Ground-state energy of soft matter in 8 dimensions with the flat-topped repulsion exp(−(r/1.2)⁴)

Identical classical particles lie in 8 dimensions at mean density 1, with the pair energy v(r) = exp(−(r/1.2)⁴). They may coincide. Bound e₀, the infimum of the energy per particle e over all periodic configurations, with any cell and any number of particles in it.

Bounds are rounded outwards (lower ones down, upper ones up). Unless stated otherwise, gaps come from the printed bounds, and shares of the gap are rounded so that they add up.

Poisson summation gives, for any smooth and rapidly falling radial h,
e = [ĥ(0) − h(0)]/2 + ½ Σ n (v − h)(r) + ½ Σ m ĥ(k),
where n is the mean number of partners at distance r, m ≥ 0 is the Bragg intensity at |k| > 0 (1 for each reciprocal vector of a lattice), and transforms use exp(−2πik·x). The first term is Cohn and Kumar's bound if h ≤ v and ĥ ≥ 0. Numerically v̂(0) = 34.90, and v̂ dips to −0.13 at k = 1.02, so h = v isn't allowed. The E₈ crystal has its first Bragg shell at 1.414, and putting that at the dip would take (1.414/1.02)⁸ = 14 particles per site.

The best trial crystal from a wider scan, and four of its rivals, with each pair on a site costing v(0) = 1. Both v and e use the unrounded r, and e covers all shells, with the tail bounded.
crystal | per site | first three r (n) on other sites | v(r) | e, at most
E₈ | 10 | 1.886 (2400), 2.667 (21600), 3.266 (67200) | 0.00224, 2.5×10⁻¹¹, <10⁻¹² | 7.19125
E₈ | 11 | 1.908 (2640), 2.699 (23760), 3.306 (73920) | 0.00167, 7.7×10⁻¹², <10⁻¹² | 7.1981
E₈ | 12 | 1.929 (2880), 2.729 (25920), 3.342 (80640) | 0.00125, 2.5×10⁻¹², <10⁻¹² | 7.305
E₈ | 9 | 1.861 (2160), 2.632 (19440), 3.224 (60480) | 0.00307, 8.8×10⁻¹¹, <10⁻¹² | 7.313
E₈ | 13 | 1.949 (3120), 2.756 (28080), 3.375 (87360) | 0.000954, <10⁻¹², <10⁻¹² | 7.488
Thick alternating slabs of two crystals do better: E₈ with 11 per site (volume 0.97 per particle, e ≤ 7.42123) and E₈ with 10 per site (volume 1.02 per particle, e ≤ 7.03275). The lever rule gives them 2/5 and 3/5 of the particles, so e₀ ≤ 7.18815.

A certificate of degree 3. With x = 0.6πr² and y = πk²/0.6, the transform takes x, x², x³ times e⁻ˣ to 4 − y, 20 − 10y + y², 120 − 90y + 18y² − y³ times 0.6^(−4) e⁻ʸ. So
h = (0.9957 + 0.04345x + 0.1537x² − 0.02173x³) e⁻ˣ has
ĥ = 0.6^(−4) (1.6359 + 0.37525y − 0.23744y² + 0.02173y³) e⁻ʸ.
Interval arithmetic proves h ≤ v and ĥ ≥ 0. It's nearly tight at r = 0 (v = 1.000, h = 0.9957), r = 1.96 (v = 0.0008112, h = 0.0008015) and k = 1.11 (ĥ = 0.00011). With ĥ(0) = 12.623 it gives e₀ ≥ 5.8.

Higher degrees, verified in the same way, with the best of five widths. Gaps are relative to the upper bound. The shells (uncertified) are the first with a weight over 0.001 in the relaxed optimum, the cheapest n, m ≥ 0 that obey Poisson's formula to that degree. No configuration need have them.
degree | x/πr² | r (n) | k (m) | lower bound | gap | seconds (for that width)
3 | 0.6 | 0 (8.6), 1.956 (3693) | 1.111 (381) | 5.86 | 18% | 0.04
7 | 0.6 | 0 (9.44), 1.914 (2792), 2.812 (4.28×10⁴) | 1.064 (266), 1.556 (3774) | 6.878 | 4.3% | 0.06
15 | 0.6 | 0 (9.44), 1.897 (2525), 2.692 (2.40×10⁴) | 1.056 (242), 1.498 (2287) | 7.1573 | 0.43% | 0.1
27 | 0.6 | 0 (9.43), 1.896 (2504), 2.681 (2.26×10⁴) | 1.055 (240), 1.492 (2165) | 7.17938 | 0.12% | 0.2
41 | 0.8 | 0 (9.43), 1.896 (2503), 2.681 (2.25×10⁴) | 1.055 (240), 1.492 (2160) | 7.18023 | 0.11% | 0.4
So 7.18023 ≤ e₀ ≤ 7.18815.

The gap, from unrounded values, shell by shell in the best trial state (within a slab, m is multiplied by its density):
crystal, per site | shell | n or m | share of gap
E₈, 11 | r = 0 | 10 | 0.1%
E₈, 11 | r = 1.901 | 2640 | 9.4%
E₈, 11 | k = 1.052 | 247 | 3.9%
E₈, 11 | k = 1.488 | 2227 | 1.3%
E₈, 10 | r = 0 | 9 | 0.1%
E₈, 10 | r = 1.891 | 2400 | 13.0%
E₈, 10 | k = 1.058 | 235 | 5.1%
E₈, 10 | k = 1.496 | 2118 | 1.6%
The density difference between the slabs, which is intensity near k = 0, supplies 58.9%. Farther shells supply 6.6%.

The last h also proves e₀ ≥ 7.68023ρ − 0.5 at every density ρ. If no two particles are closer than r₀, h ≤ v is only needed beyond it, and degree 41 gives e ≥ 7.19645 for r₀ = 0.05. So no configuration that keeps all particles 0.05 apart can reach e₀.